One electron on the bare nuclei of C₄H₉NO (SMILES CNC1COC1)

The 15 nuclei of C₄H₉NO are fixed by this idealized Z-matrix, in bohr and degrees:
C1
N2 C1 2.75
C3 N2 2.8 C1 110
C4 C3 2.9 N2 109 C1 180
O5 C4 2.75 C3 91 N2 −95
C6 O5 2.75 C4 90 C3 −15
H7 C1 2.05 N2 109 C3 180
H8 C1 2.05 N2 111 C3 60
H9 C1 2.05 N2 112 C3 −65
H10 N2 1.95 C1 110 H7 −55
H11 C3 2.05 N2 117 C1 −50
H12 C4 2.05 C3 115 N2 150
H13 C4 2.05 C3 117 N2 20
H14 C6 2.05 C3 118 N2 −20
H15 C6 2.05 C3 115 N2 −150
One nonrelativistic electron in ℝ³ has H = −½Δ − Σ Zᵢ/rᵢ in atomic units. We enclose the deepest levels of this ion, C₄H₉NO⁴⁷⁺.

Bounds are rounded outwards (lower ones down, upper ones up). Percentages come from the printed numbers.

Near a nucleus Z, the other 14 attract by Φ + U₁ + U₂ + …, where the multipole Uₗ has the angular mean square (Mₗrˡ)²/(2l+1), so M₁ is the field. Its 1s level should be near e = −Z²/2 − Φ. Distances are shown rounded, but all sums use them unrounded.
C1: Φ = 7/2.75 + 6/4.55 + 6/7.09 + 8/7.73 + 6/6.03 + 3×1/2.05 + 1/3.88 + 1/5.08 + 1/8.63 + 1/7.58 + 1/5.78 + 1/7.37 ≈ 9.216, so e ≈ −27.216. The fields, 0.93 from N2, 0.29 from C3, 0.24 from H7, 0.24 from H8 and 10 more, combine to M₁ = 1.44; M₂ = 0.318 and M₃ = 0.226.
N2: Φ = 6/2.75 + 6/2.8 + 6/4.64 + 8/5.54 + 6/4.67 + 1/3.93 + 1/3.98 + 1/3.999 + 1/1.95 + 1/4.15 + 1/6.39 + 1/4.87 + 1/4.95 + 1/6.42 ≈ 10.574, so e ≈ −35.074. The fields, 0.79 from C1, 0.77 from C3, 0.28 from C4, 0.27 from C6 and 10 more, combine to M₁ = 1.30; M₂ = 0.382 and M₃ = 0.218.
C3: Φ = 6/4.55 + 7/2.8 + 6/2.9 + 8/4.03 + 6/2.90 + 1/6.33 + 1/5.03 + 1/5.13 + 1/3.99 + 1/2.05 + 2×1/4.20 + 1/4.24 + 1/4.27 ≈ 12.179, so e ≈ −30.179. The fields, 0.89 from N2, 0.71 from C6, 0.71 from C4, 0.49 from O5 and 10 more, combine to M₁ = 1.27; M₂ = 0.298 and M₃ = 0.254.
C4: Φ = 6/7.09 + 7/4.64 + 6/2.9 + 8/2.75 + 6/3.89 + 1/8.56 + 1/7.70 + 1/7.78 + 1/5.06 + 1/4.16 + 2×1/2.05 + 1/5.55 + 1/5.10 ≈ 11.040, so e ≈ −29.040. The fields, 1.1 from O5, 0.71 from C3, 0.40 from C6, 0.33 from N2 and 10 more, combine to M₁ = 1.76; M₂ = 0.302 and M₃ = 0.244.
O5: Φ = 6/7.73 + 7/5.54 + 6/4.03 + 2×6/2.75 + 1/9.16 + 1/8.80 + 1/7.76 + 1/5.20 + 1/5.68 + 1/4.000 + 1/3.99 + 1/3.96 + 1/4.02 ≈ 9.612, so e ≈ −41.612. The fields, 0.79 from C4, 0.79 from C6, 0.37 from C3, 0.23 from N2 and 10 more, combine to M₁ = 1.96; M₂ = 0.360 and M₃ = 0.145.
C6: Φ = 6/6.03 + 7/4.67 + 6/2.90 + 6/3.89 + 8/2.75 + 1/7.73 + 1/6.97 + 1/5.62 + 1/4.83 + 1/4.28 + 1/5.08 + 1/5.55 + 2×1/2.05 ≈ 11.258, so e ≈ −29.258. The fields, 1.1 from O5, 0.71 from C3, 0.40 from C4, 0.32 from N2 and 10 more, combine to M₁ = 1.69; M₂ = 0.295 and M₃ = 0.243.

Cutting space into disjoint balls and their exterior, with Neumann conditions, lowers every level. For a nucleus alone in a ball of radius d, the slopes of hydrogen's regular s and p solutions at Zd give floors, in units of Z²: O (d = 0.7) has its first two levels above −0.503×64 and −0.181×64; N (d = 0.8) has its first two levels above −0.503×49 and −0.181×49; C (d = 0.9) has its first two levels above −0.504×36 and −0.183×36; H (d = 0.6) has no level under −2.557. In C3's ball the others attract by at most Σ Z/(distance − 0.9) ≈ 6/3.65 + 7/1.9 + 6/2 + 8/3.13 + 6/2.000 + 1/5.43 + 1/4.13 + 1/4.23 + 1/3.09 + 1/1.15 + 2×1/3.30 + 1/3.34 + 1/3.37, which rounds up to 17.0. The exterior's potential is harmonic, so it is lowest on some ball's surface. For each ball, here are that attraction, the floors under its first two levels, and the floor under the potential on its surface.
ball | others | first | second | surface
C1 | 12.6 | −30.8 | −19.2 | −19.3
N2 | 13.9 | −38.6 | −22.8 | −22.7
C3 | 17.0 | −35.2 | −23.6 | −23.7
C4 | 15.4 | −33.6 | −22.0 | −22.1
O5 | 12.0 | −44.2 | −23.6 | −23.5
C6 | 15.7 | −33.9 | −22.3 | −22.4
H10 (the worst H) | 15.0 | −17.6 | – | −16.7
So at most 6 levels lie under ρ = −23.7, set by C3's surface, and the ground energy is at least −44.2, against −1152 for the united atom.

With that count, Temple's lower bound lies about σ²/(−23.7 − e) under the energy of a trial function with variance σ². A plain 1s has σ² ≈ M₁²/Z² + 9M₂²/2Z⁴ + 45M₃²/Z⁶. The factor 1 + Σ Uₗ(1/(lZ²) + r/((l+1)Z)), over l ≤ L, cancels those multipoles and gains about 9M₁²/4Z⁴ + 15M₂²/2Z⁶ + 525M₃²/8Z⁸.
C1: σ² ≈ 1.44²/36 + 0.318²/288 + 0.226²/1037 ≈ 0.058, and with every remainder bounded it is at most 0.059, costing 0.059/3.52 = 0.017. Polarizing gains 0.0036 + 1.6×10⁻⁵ + 2.0×10⁻⁶, and leaves σ² ≤ 0.00083, 0.00021, 0.00014 for L = 1, 2, 3.
N2: σ² ≈ 1.30²/49 + 0.382²/534 + 0.218²/2614 ≈ 0.035, and with every remainder bounded it is at most 0.035, costing 0.035/11.4 = 0.0031. Polarizing gains 0.0016 + 9.3×10⁻⁶ + 5.4×10⁻⁷, and leaves σ² ≤ 0.00033, 4.5×10⁻⁵, 2.2×10⁻⁵ for L = 1, 2, 3.
C3: σ² ≈ 1.27²/36 + 0.298²/288 + 0.254²/1037 ≈ 0.045, and with every remainder bounded it is at most 0.046, costing 0.046/6.48 = 0.0071. Polarizing gains 0.0028 + 1.4×10⁻⁵ + 2.5×10⁻⁶, and leaves σ² ≤ 0.00045, 0.00015, 7.1×10⁻⁵ for L = 1, 2, 3.
C4: σ² ≈ 1.76²/36 + 0.302²/288 + 0.244²/1037 ≈ 0.086, and with every remainder bounded it is at most 0.087, costing 0.087/5.34 = 0.016. Polarizing gains 0.0054 + 1.5×10⁻⁵ + 2.3×10⁻⁶, and leaves σ² ≤ 0.00094, 0.00033, 0.00026 for L = 1, 2, 3.
O5: σ² ≈ 1.96²/64 + 0.360²/910 + 0.145²/5825 ≈ 0.060, and with every remainder bounded it is at most 0.061, costing 0.061/17.9 = 0.0034. Polarizing gains 0.0021 + 3.7×10⁻⁶ + 8.2×10⁻⁸, and leaves σ² ≤ 0.00025, 3.8×10⁻⁵, 3.3×10⁻⁵ for L = 1, 2, 3.
C6: σ² ≈ 1.69²/36 + 0.295²/288 + 0.243²/1037 ≈ 0.080, and with every remainder bounded it is at most 0.081, costing 0.081/5.56 = 0.015. Polarizing gains 0.0050 + 1.4×10⁻⁵ + 2.3×10⁻⁶, and leaves σ² ≤ 0.00084, 0.00029, 0.00023 for L = 1, 2, 3.

Lehmann's method treats the 6 functions together: if (H−λ)(H−ρ) is negative on the span of m of them, m levels lie between λ and ρ. Terms between sites are bounded by Cauchy–Schwarz. This and Ritz's upper bounds take 0.8 s of interval arithmetic. The table has each level's enclosure without polarization, its widths before rounding as L grows, and the best enclosure.
level | near | L=0 | widths at L=1, 2, 3 | best | width/Φ
1 | O5 | [−41.6156, −41.6122] | 1×10⁻⁵, 2×10⁻⁶, 2×10⁻⁶ | [−41.614336, −41.614333] | 3×10⁻⁵%
2 | N2 | [−35.0771, −35.0740] | 3×10⁻⁵, 4×10⁻⁶, 2×10⁻⁶ | [−35.075606, −35.075603] | 3×10⁻⁵%
3 | C3 | [−30.1861, −30.1789] | 7×10⁻⁵, 2×10⁻⁵, 1×10⁻⁵ | [−30.18182, −30.18180] | 0.0002%
4 | C6 | [−29.273, −29.258] | 0.0001, 5×10⁻⁵, 4×10⁻⁵ | [−29.26341, −29.26337] | 0.0004%
5 | C4 | [−29.057, −29.040] | 0.0002, 6×10⁻⁵, 4×10⁻⁵ | [−29.04547, −29.04541] | 0.0005%
6 | C1 | [−27.233, −27.215] | 0.0002, 6×10⁻⁵, 4×10⁻⁵ | [−27.21930, −27.21925] | 0.0005%

The C levels spread over at least 2.96, from C3 up to C1. To more digits C4's e is in [−29.0400201, −29.0400200], so level 5 lies between 0.00538 and 0.00545 below it. The balls' −44.2 was 6.2% too low.